Quenched free energy of a disordered directed polymer on three lanes

A directed path runs along three lanes, and at each step stays, with weight x, or moves to an adjacent lane. It then gains the weight u, v or w of the lane it is in. Steps are independently of type A with (u, w) = (1, 2) or B with (u, w) = (2, 1), equally likely, and x = 2 and v = 1 throughout. Bound γ = lim ⟨ln Z⟩/N = −βf per step.

Bounds are rounded outwards (lower ones down, upper ones up), and the gaps between them come from the printed numbers.

The state is the lane. From the old state (row) to the new (column), the transfer matrices are A = [2 1 0; 1 2 2; 0 1 4] and B = [4 1 0; 2 2 1; 0 1 2].

By Jensen, averaging Z itself bounds γ from above: (1/2)A + (1/2)B = [6 2 0; 3 4 3; 0 2 6]/2 has the characteristic polynomial λ³ − 8λ² + 18λ − 9 and top eigenvalue (5 + √13)/2 ≈ 4.3028, so γ ≤ 1.4593. Multiplying each type's matrix by some c > 0 only adds ⟨ln c⟩ to γ, but can improve this annealed bound (Morita). Here that gains nothing. Such weights on runs of 2, 3 and 4 steps give 1.45811, 1.45766 and 1.45747. From below, ln Z is convex in the entries' logarithms, so each entry may be replaced by its geometric mean: [2.82843 1 0; 1.41421 2 1.41421; 0 1 2.82843] has eigenvalue 4.1463, and γ ≥ 1.4222.

End the product of matrices with the column e = (1, 3, 1), which doesn't change γ. A step M after the k steps W multiplies Z by a weighted mean of the ratios of WMe's components to We's, whatever came earlier. So the mean logarithms of the least and greatest ratio bound γ.
k = 0: Ae = (5, 9, 7): 3 to 7; Be = (7, 9, 5): 3 to 7. So ln 3 ≤ γ ≤ ln 7, or 1.098 ≤ γ ≤ 1.946.
k = 1: AAe = (19, 37, 37): 19/5 to 37/7; ABe = (23, 35, 29): 35/9 to 23/5; BAe = (29, 35, 23): 35/9 to 23/5; BBe = (37, 37, 19): 19/5 to 37/7. So (1/2) ln(19/5) + (1/2) ln(35/9) ≤ γ ≤ (1/2) ln(37/7) + (1/2) ln(23/5), or 1.346 ≤ γ ≤ 1.596.
k = 2: AAAe = (75, 167, 185): 75/19 to 5; AABe = (81, 151, 151): 151/37 to 81/19; ABAe = (93, 145, 127): 93/23 to 127/29; ABBe = (111, 149, 113): 113/29 to 111/23; BAAe = (113, 149, 111): 113/29 to 111/23; BABe = (127, 145, 93): 93/23 to 127/29; BBAe = (151, 151, 81): 151/37 to 81/19; BBBe = (185, 167, 75): 75/19 to 5. So 1.384 ≤ γ ≤ 1.528.
k = 3: AAAAe = (317, 779, 907): 317/75 to 907/185; AAABe = (313, 685, 755): 151/37 to 313/75; AABAe = (331, 637, 653): 331/81 to 653/151; AABBe = (371, 635, 601): 601/151 to 371/81; ABAAe = (375, 633, 593): 125/31 to 593/127; ABABe = (399, 603, 517): 517/127 to 133/31; ABBAe = (453, 615, 475): 151/37 to 475/113; ABBBe = (537, 669, 467): 467/113 to 179/37; BAAAe = (467, 669, 537): 467/113 to 179/37; BAABe = (475, 615, 453): 151/37 to 475/113; BABAe = (517, 603, 399): 517/127 to 133/31; BABBe = (593, 633, 375): 125/31 to 593/127; BBAAe = (601, 635, 371): 601/151 to 371/81; BBABe = (653, 637, 331): 331/81 to 653/151; BBBAe = (755, 685, 313): 151/37 to 313/75; BBBBe = (907, 779, 317): 317/75 to 907/185. So 1.407 ≤ γ ≤ 1.502.

Gaps are relative to the plain annealed bound's excess over the last row's midpoint, 0.0020.
k | sequences | γ ≥ | γ ≤ | gap | time
3 | 16 | 1.407 | 1.502 | 4750% | <0.01 s
4 | 32 | 1.425 | 1.487 | 3100% | <0.01 s
5 | 64 | 1.436 | 1.477 | 2050% | <0.01 s
6 | 128 | 1.443 | 1.471 | 1400% | <0.01 s
7 | 256 | 1.448 | 1.466 | 900% | <0.01 s
8 | 512 | 1.451 | 1.463 | 600% | <0.01 s
10 | 2,048 | 1.4549 | 1.4598 | 245% | 0.01 s
12 | 8,192 | 1.4562 | 1.4584 | 110% | 0.05 s
14 | 32,768 | 1.45688 | 1.45778 | 45% | 0.2 s
16 | 131,072 | 1.45713 | 1.45752 | 20% | 0.8 s
18 | 524,288 | 1.45724 | 1.45741 | 8.5% | 3 s

The periodic chain AB = [10 4 1; 8 7 6; 2 6 9] grows at 1.4292 per step, below γ. Long pure stretches, with eigenvalues 4.8136 and 4.8136, give 1.5714, above γ.